Ground-state energy of a 3:1:1 mixture of vortices with Z = 3, 4 and 12 in 2 dimensions

Classical vortices of the species P, Q and R, with charges Z = 3, 4 and 12, fill a plane in the proportions 3:1:1. The pair energy is −Z_i Z_j ln r. A rigid background of charge density −1 neutralizes them, so a formula unit takes the area 25. Bound E₀, the infimum of the energy per formula unit P₃QR over all periodic arrangements, with any cell.

Bounds are rounded outwards (lower ones down, upper ones up). Gaps and other differences come from the printed bounds.

Spread each charge over a disc of radius a. That can only lower the repulsions, and the smeared system's field energy is nonnegative. Undoing the self-energy and the change in the background's attraction leaves (Z²/2)(ln a − 1/4) − πZa²/4 per particle (Onsager, Lieb and Narnhofer). With one radius for all, the best area is ΣZ²/ΣZ = 187/25, so a = 1.543 and E₀ ≥ −29.57 (bounds use the unrounded a). It's better to let each cover just the background that it neutralizes, which gives Z²(½ ln a − 3/8):
species | a | bound per particle | number
P | 0.97721 | −3.47877 | 3
Q | 1.1284 | −5.03375 | 1
R | 1.9544 | −5.75364 | 1
The sum is E₀ ≥ −21.224.

Neutral crystals can coexist as thick slabs, and their energies add. The table gives Ewald energies per particle. It has the pure crystals and the best compounds tried (overall or for this composition), whose free parameters are tuned within a range.
formula | structure type | if unmixed | change | value, at most
P | triangular | – | – | −3.473150
Q | triangular | – | – | −5.023761
R | triangular | – | – | −5.663815
PR | checkerboard | −4.568483 | −0.0063 | −4.574748
PR₂ | double rows (b/a = 3.73) | −4.933593 | 0.0041 | −4.929500
P₂R | double rows (b/a = 2.6) | −4.203372 | −0.0029 | −4.206251
Q₂R | double rows (b/a = 2.75) | −5.237112 | −0.0055 | −5.242596
The lowest combination with the right composition is (5/2) P + (1/2) PR + (1/2) Q₂R, with E ≤ −21.1215. Here PR is p4mm with a = 3.873, P at (0, 0), R at (1/2, 1/2). Here Q₂R is c2mm with a = 3.814 and b/a = 2.75, Q at (0, 0.289), R at (0, 0). This state is 0.1025 above the better smearing bound. Overlaps account (from unrounded values) for 1.7% (P–P), 6.8% (P–R), 2.6% (Q–Q), 3.9% (Q–R) and 0.2% (R–R), and field energy for the rest.

More generally, replace each pair energy by a smooth h_ij(r) that is no larger. If the matrix of Fourier transforms ĥ_ij(k) is positive semidefinite, the sum of h over all pairs and self-pairs is a sum of squares over k, so keeping k = 0 alone gives E₀ ≥ [Σ n_i n_j ∫(h_ij − v_ij)/25 − Σ n_i h_ii(0)]/2, where n = 3, 1, 1 and v_ij is the true pair energy. A semidefinite program takes h_ij as a Gaussian-smoothed pair energy plus a polynomial in r² times a Gaussian, and interval arithmetic verifies it. Its dual is the relaxed optimum, a set of neighbour shells (uncertified, and counted only above 0.02 neighbours) that no crystal need have. The uniform discs aren't among these functions, which is why a low degree can do worse. The table has the nearest shell of the pairs with R. Gaps are relative to ΣZ² = 187, the coupling of a formula unit.
method | R around P | R around Q | R around R | lower bound | gap | seconds (per Gaussian width)
one radius | – | – | – | −29.57 | 4.5% | –
own radii | – | – | – | −21.224 | 0.055% | –
degree 3 | 30 at 4.11 | 305 at 4.47 | – | −22.107 | 0.53% | 0.3
degree 7 | 2.36 at 2.83 | 2.2 at 2.99 | 0.25 at 3.83 | −21.1902 | 0.037% | 0.8
degree 15 | 1.96 at 2.81 | 1.6 at 2.96 | 1.26 at 3.78 | −21.1624 | 0.022% | 1.2
degree 25 | 1.94 at 2.81 | 1.82 at 2.96 | 1.12 at 3.78 | −21.1615 | 0.021% | 2.7
So −21.1615 ≤ E₀ ≤ −21.1215. For comparison, P has 6 P around P at 1.86; PR has 4 P around P at 3.87, 4 R around P at 2.74 and 4 R around R at 3.87; Q₂R has 2 Q around Q at 2.07, 2 R around Q at 2.92 and 2 R around R at 3.81.

Do the species mix? For one species with Z = 1 at density 1, the same method proves an energy ε of at least −0.6605588 per particle. By scaling, a fully separated state, whatever its crystals, has E ≥ Σ n Z²(ε + ¼ ln Z) ≥ −21.1071, and the pure crystals above give E ≤ −21.1070. The combination above is lower, so mixing saves between 0.0144 and 0.0545 per formula unit.